Do 5fδ and 5gφ cross in SH¹⁶⁺?

An electron in ℝ³ has H = −½Δ − 16/r_A − 1/r_B in atomic units, with A and B fixed R apart. In ξ = (r_A+r_B)/R and η = (r_B−r_A)/R, the level 5fδ has axial angular momentum m = 2, one node in ξ and one node in η, and 5gφ has m = 3, no node in ξ and one node in η (the names are those of the united atom). Are their energies E(R) ever equal?

Bounds are rounded outwards (lower ones down, upper ones up). The column "apart by at least" and the percentage come from the printed bounds.

5fδ starts from charge 17's 5f as −289/50. 4dδ and 5fδ never cross, so at large R they end at −8 (n = 4 on A) and −128/25 (n = 5 on A), 5fδ with parabolic numbers n₁ = 1, n₂ = 1. There it is about −128/25 − 1/R.
5gφ starts from charge 17's 5g as −289/50 + 0.03737R². 4fφ and 5gφ never cross, so at large R they end at −8 (n = 4 on A) and −128/25 (n = 5 on A), 5gφ with parabolic numbers n₁ = 0, n₂ = 1. There it is about −128/25 − 1/R − 15/(32R²).
These series put 5fδ lower at small R and 5gφ lower at large R.

With E = −2p²/R², 2r_Ar_B(H−E) is the sum of X = −∂(ξ²−1)∂ + m²/(ξ²−1) + p²(ξ²−1) − 17Rξ on ξ > 1 and Y = −∂(1−η²)∂ + m²/(1−η²) + p²(1−η²) − 15Rη on |η| < 1. 5fδ pairs X's second eigenvalue α with Y's second β, and 5gφ the lowest with the second. As α + β grows with p and vanishes at the level, a level is above a trial energy exactly when its α + β > 0 there. On Laguerre and Legendre series, X and Y are diagonal plus a sum of squares. Dropping the squares beyond a cut gives exact floors under α and β, and zeroing the coefficients beyond it gives ceilings.
At R = 0.35 and p = 0.59477, 5fδ has α ≤ −12.2234 and β ≤ 12.2214, so α + β ≤ −0.002; 5gφ has α ≥ −20.1908 and β ≥ 20.1929, so α + β ≥ 0.0021. So 5fδ < −2(0.59477/0.35)² < 5gφ.
At R = 0.5 and p = 0.8491, 5fδ has α ≥ −12.4232 and β ≥ 12.4255, so α + β ≥ 0.0023; 5gφ has α ≤ −20.394 and β ≤ 20.390, so α + β ≤ −0.004. So 5gφ < −2(0.8491/0.5)² < 5fδ.
Hence they cross between 0.35 and 0.5. At 0.5, cuts at N Laguerre and L Legendre terms give:
N | L | 5gφ | 5fδ | apart by at least | time
3 | 3 | [−6.12, −5.75] | [−6.49, −5.60] | overlap | 6 ms
4 | 5 | [−5.76929, −5.76897] | [−5.76803, −5.76703] | 0.00094 | 5 ms
4 | 7 | [−5.76900, −5.76897] | [−5.76706, −5.76705] | 0.00191 | 6 ms

Bisecting [0.35, 0.5], with cuts that enclose each level to 1/30 of their difference before rounding:
R | 5fδ | 5gφ | lower | N, L (each the larger of the two levels')
0.4 | [−5.77391, −5.77390] | [−5.77330, −5.77328] | 5fδ | 5, 6
0.45 | [−5.77088, −5.77087] | [−5.77130, −5.77129] | 5gφ | 5, 6
0.42 | [−5.77279, −5.77278] | [−5.77254, −5.77252] | 5fδ | 5, 6
0.44 | [−5.77154, −5.77153] | [−5.77173, −5.77171] | 5gφ | 5, 7
0.43 | [−5.772178, −5.772177] | [−5.772132, −5.772130] | 5fδ | 5, 7
0.435 | [−5.771863, −5.771862] | [−5.771929, −5.771926] | 5gφ | 5, 7
0.432 | [−5.7720525, −5.7720524] | [−5.7720500, −5.7720498] | 5fδ | 6, 7
0.434 | [−5.771927, −5.771926] | [−5.771969, −5.771967] | 5gφ | 5, 7
0.433 | [−5.771990, −5.771989] | [−5.772010, −5.772009] | 5gφ | 6, 7
A crossing lies in [0.432, 0.433], a range of 0.23%. The product RE falls as R grows, by the virial theorem, so the energy there is between 0.433×(−5.772)/0.432 ≥ −5.786 and 0.432×(−5.772)/0.433 ≤ −5.758, using long cuts for 5fδ's floor at 0.433 and its ceiling at 0.432.

There, uncertified, 5fδ has kinetic energy 5.7449, ⟨ξ⟩ = 5.01 and ⟨η⟩ = 0.02 in its eigenfunctions of X and Y, and 5gφ has 5.7545, 6.25 and 0.03, so the slopes differ by 0.0096/0.432 ≈ 0.022.

Since RE falls, on a stretch [x, y] the difference 5fδ − 5gφ is at least (y × 5fδ's floor at y − x × 5gφ's ceiling at x)/y:
on [0.9954, 1], (0.9954×5.727 − 1×5.694)/1 ≥ 0.00665;
on [0.9908, 0.9954], (0.9908×5.727 − 0.9954×5.695)/0.9954 ≥ 0.00553;
on [0.9863, 0.9908], (0.9863×5.728 − 0.9908×5.696)/0.9908 ≥ 0.00598;
on [0.9819, 0.9863], (0.9819×5.728 − 0.9863×5.697)/0.9863 ≥ 0.00544;
on [0.9775, 0.9819], (0.9775×5.729 − 0.9819×5.698)/0.9819 ≥ 0.00532;
on [0.9732, 0.9775], (0.9732×5.729 − 0.9775×5.698)/0.9775 ≥ 0.00579;
on [0.969, 0.9732], (0.969×5.73 − 0.9732×5.699)/0.9732 ≥ 0.00627;
on [0.5, 0.50006], (0.5×5.7689 − 0.50006×5.7671)/0.50006 ≥ 0.00110.
With 632 more such stretches, not shown, that excludes a crossing from 0.5 to 1.